Barta bounds for the even (0,0) level of charges 3 and 1 in a plane at R = 1

An electron in ℝ² has H = −½Δ − 3/r_A − 1/r_B in atomic units, with A and B fixed 1 apart. With ξ = r_A+r_B and η = r_B−r_A, the even (0,0) state is f(ξ)g(η), where f has no node and g has no node. We enclose its energy E without any integral.

Bounds are rounded outwards (lower ones down, upper ones up). Gaps come from the printed bounds.

The atomic ψ = exp(−6r_A) has Hψ/ψ = −18 − 1/r_B, which has no floor. With both cusps, exp(−6r_A − 2r_B) has Hψ/ψ = −20 − 12cos θ, where AB subtends θ at the electron, so −32 ≤ E ≤ −8.

For E = −2p², 2r_Ar_B(H−E) acts on fg as the sum of
X = −(ξ²−1)∂² − ξ∂ + p²(ξ²−1) − 4ξ and Y = −(1−η²)∂² + η∂ + p²(1−η²) − 2η.
X's lowest eigenvalue α and Y's lowest β grow with p and cancel at this level, so α + β ≥ 0 at some p proves E ≥ −2p². By Barta's inequality they lie within the ranges of Xf/f and Yg/g for positive trial functions.

From below, take p = 3.1, t = (ξ−1)/(ξ+1) in [0,1), and f = (ξ+1)^(0.15) e^(−3.1ξ). Then Xf/f has the term (6.2×0.65 − 4)ξ ≥ 0.03, and the rest is −1.005 + 0.0525t, which runs from −1.0050 at t = 0 to −0.9525 at 1. Adding the ξ term's 0.03, α ≥ −0.975.
Put g = exp(∫v dη) with v = 2.48 + 0.99η − 0.48η². Then Yg/g = 9.61 − 2η − 9.61η² − (1−η²)(7.1404 + 3.9504η − 1.4007η² − 0.9504η³ + 0.2304η⁴) + η(2.48 + 0.99η − 0.48η²)
= 2.4696 − 3.4704η − 0.0789η² + 4.4208η³ − 1.6311η⁴ − 0.9504η⁵ + 0.2304η⁶,
whose turning and end values are 0.9900 at η = −1, 3.5691 at −0.47, 0.9862 at 0.77, 0.9976 at 0.93 and 0.9900 at 1. So β ≥ 0.986, α + β ≥ 0.011, and E ≥ −2(3.1)² ≥ −19.22. Here and below, coefficients are shown rounded, but each step and value uses the exact ones.

From above, take p = 3.08, and f = (ξ+1)^(0.149) e^(−3.08ξ)h(t). Then Xf/f has the term (6.16×0.649 − 4)ξ ≤ −0.00216, and the rest is −0.9923 + 0.0523t − [t(1−t)²h″ + (0.5 − 14.022t + 1.202t²)h′]/h. Put h = exp(∫v dt) with v = −0.004. That makes the rest
−0.9903 − 0.0038t + 0.0048t² − (2×10⁻⁵)t³,
whose turning and end values are −0.9903 at t = 0, −0.9911 at 0.39 and −0.9893 at 1. Adding the ξ term's −0.00216, α ≤ −0.991.
Put g = exp(∫v dη) with v = 2.905 + 0.114η − 0.033η². Then Yg/g = 9.4864 − 2η − 9.4864η² − (1−η²)(8.5530 + 0.5963η − 0.1787η² − 0.0075η³ + 0.0011η⁴) + η(2.905 + 0.114η − 0.033η²)
= 0.9334 + 0.3087η − 0.6406η² + 0.5709η³ − 0.1798η⁴ − 0.0075η⁵ + 0.0011η⁶,
whose turning and end values are −0.7580 at η = −1, 0.9875 at 0.54 and 0.9860 at 1. So β ≤ 0.988, α + β ≤ −0.003, and E ≤ −2(3.08)² ≤ −18.972.

At p = 3.1, β's floor 0.986 becomes −1.49 without the coefficient 2.48, 0.00 without the coefficient 0.99 and 0.07 without the coefficient −0.48. Without (ξ+1)^(0.15), Xf/f would fall like −0.9ξ and give no bound.

Tuning p and the polynomials in the two exponents, of the listed degrees in t and η, gives these bounds on E. It starts from a fit to the finite-difference results below. The slack is how far the floors lie under α and β at the true p.
degrees | lower | upper | gap/(−E) | slack under α, β | time
0, 0 | −72.9 | −4.8 | 358% | 0.002, 3 | 5 ms
0, 1 | −32.1 | −18.6 | 71% | 0.002, 1 | 40 ms
1, 2 | −19.86 | −19.00 | 4.5% | 1×10⁻⁵, 0.1 | 80 ms
1, 3 | −19.12 | −19.00 | 0.63% | 1×10⁻⁵, 0.02 | 0.1 s
2, 4 | −19.030 | −19.011 | 0.10% | <10⁻⁶, 0.003 | 90 ms
3, 6 | −19.0139 | −19.0125 | 0.0074% | <10⁻⁶, 0.0001 | 0.2 s
4, 8 | −19.01331 | −19.01292 | 0.0021% | <10⁻⁶, 9×10⁻⁵ | 0.3 s

Finite differences, uncertified, give E ≈ −19.0130 and α = −β ≈ −0.9892. At degree 3, the best Yg/g touches its floor at −1.00 (weight 0.01), 0.78 (weight 0.38) and 1.00 (weight 0.61), the weights being the Lagrange multipliers of the search for the highest floor. As a distribution these have ⟨η⟩ = 0.90 and ⟨η²⟩ = 0.85, against the true 0.91 and 0.85.